A one-dimensional cluster A₂BC with contact forces

The real line holds two bosons A of mass 9, one particle B of mass 2 and one particle C of mass 9. H = Σpᵢ²/2mᵢ + Σgᵢⱼδ(xᵢ − xⱼ) over six pairs (ħ = 1), where g(AA) = 1, g(AB) = −3, g(AC) = −4 and g(BC) = −1. Is A₂BC stable, and where is the bottom E of its spectrum?

Decimal bounds, including those on the margin of stability, are rounded outwards (lower ones down, upper ones up). Percentages come from the printed bounds.

A pair of reduced mass μ has the cusp exp(−κ|x|), with κ = −μg: κ(AA) = −1 × 9/2 = −9/2, κ(AB) = 3 × 18/11 = 54/11, κ(AC) = 4 × 9/2 = 18 and κ(BC) = 1 × 18/11 = 18/11. So AB is bound at −½ × 54/11 × 3 = −81/11, AC is bound at −½ × 18 × 4 = −36 and BC is bound at −½ × 18/11 × 1 = −9/11.

Hall–Post: the internal kinetic energy is the sum of the pairs' relative ones with weights (mᵢ + mⱼ)/29, and each weight divides that pair's energy. Dropping the AA repulsion leaves E ≥ −2 × (81/11)/(11/29) − 2 × 36/(18/29) − (9/11)/(11/29) = −18995/121 ≥ −156.9835.

Barta: E is at least the least Hψ/ψ of any positive ψ. The product ψ of the six cusps cancels every δ, and decays in each gap at the rate a = Σκ of the pairs spanning it. With vᵢ = −∂ᵢ ln ψ/mᵢ, the six orderings up to reflection have
ordering | a | v | Hψ/ψ = −Σ½mv² | probability, rounded to sum to 1
AABC | 405/22, 504/11, 414/11 | −45/22, −67/22, 45/11, 46/11 | −18225/968 − 40401/968 − 2025/121 − 9522/121 = −75501/484 | 0.0446
AACB | 405/22, 504/11, 126/11 | −45/22, −67/22, 42/11, 63/11 | −18225/968 − 40401/968 − 7938/121 − 3969/121 = −76941/484 | 0.1465
ABAC | 405/22, 441/22, 414/11 | −45/22, −9/11, −43/22, 46/11 | −18225/968 − 81/121 − 16641/968 − 9522/121 = −55845/484 | 0.1019
ABCA | 405/22, 441/22, 405/22 | −45/22, −9/11, 2/11, 45/22 | −18225/968 − 81/121 − 18/121 − 18225/968 = −18621/484 | 0.2083
ACAB | 405/22, 441/22, 126/11 | −45/22, −2/11, 21/22, 63/11 | −18225/968 − 18/121 − 3969/968 − 3969/121 = −27045/484 | 0.3349
BAAC | 126/11, 441/22, 414/11 | −63/11, −21/22, −43/22, 46/11 | −3969/121 − 3969/968 − 16641/968 − 9522/121 = −64269/484 | 0.1638
The least value, in AACB, proves E ≥ −76941/484 ≥ −158.9691. The probabilities go as 1/Πa, and averaging with their unrounded values gives E ≤ −90.4793.

The v need not be a gradient. Squaring ∂ᵢ + mᵢvᵢ proves E ≥ −max Σ½mv² whenever the separation speeds of two neighbours, before and after their exchange, add up to at least −2g: −2 for AA, 6 for AB, 8 for AC and 2 for BC. The optimum rounds to this, with v reversed and negated in mirror images.
ordering | v | Σ½mv²
AABC | −1.53, −2.53, 3.13, 3.37 | 100.24105
AACB | −1.5, −2.5, 2.96, 4.72 | 99.9556
ABAC | −2.67, −1.17, −0.83, 3.75 | 99.83025
ABCA | −3.21, −1, 0, 3.42 | 100.00225
ACAB | −3.09, −0.38, 2.16, 5.95 | 100.01395
BAAC | −5.21, −0.71, −1.71, 3.58 | 100.2448
In ACAB, for instance, AC has 2.71 + 5.29 = 8 with CAAB, CA has 2.54 + 5.46 = 8 with AACB and AB has 3.79 + 2.21 = 6 with ACBA. Hence E ≥ −100.2448.

For an upper bound, let the rate in a gap depend freely on the two groups that it separates: a = 22.9 for A–ABC, 11 for B–A₂C, 34.9 for C–A₂B, 41.9 for A₂–BC and 24.6 for AB–AC.
ordering | probability | v | Σ½mv² | contacts Σga
AABC | 0.0574 | −229/90, −19/9, 3.5, 349/90 | 129.1 | 22.9 − 125.7 − 34.9 = −137.7
AACB | 0.1821 | −229/90, −19/9, 103/30, 5.5 | 132.5 | 22.9 − 167.6 − 11 = −155.7
ABAC | 0.0978 | −229/90, −0.85, −103/90, 349/90 | 103.4 | −68.7 − 73.8 − 139.6 = −282.1
ABCA | 0.1490 | −229/90, −0.85, 17/90, 229/90 | 59.15 | −68.7 − 24.6 − 91.6 = −184.9
ACAB | 0.3102 | −229/90, −17/90, 68/45, 5.5 | 69.82 | −91.6 − 98.4 − 33 = −223
BAAC | 0.2035 | −5.5, −68/45, −103/90, 349/90 | 114.1 | −33 + 24.6 − 139.6 = −148
The unrounded entries give E ≤ −95.3437, and sums of 3, 8 and 24 such functions, with identical particles told apart and then symmetrized, give −95.7276, −96.8023 and −96.9372 (1.3 s).

Against E ≤ −96.9372, relative gaps are 62% for Hall–Post, 64% for Barta and 3.2% for the unrounded v, whose bound is −100.0500 (20 ms). Dropping the AA repulsion lowers that to −109.512. Uncertified, the optimum's multipliers (and the trial state) give probability 0.264 (0.298) to ACAB, 0.228 (0.205) to BAAC and 0.229 (0.198) to AACB, the trial state's three likeliest orderings, while ⟨δ⟩ is 7.92 (9.72) for AA, 8.12 (8.07) for AB, 18.95 (18.41) for AC and 7.68 (7.67) for BC.

The same bound on the fragments gives thresholds of at least −69.2554 for B + A₂C, at least −48.6527 for A + ABC, −477/11 for AB + AC, at least −17.3883 for C + A₂B and −9/11 for A₂ + BC. So A₂BC is stable, by at least 27.6818, or about 29% of |E|.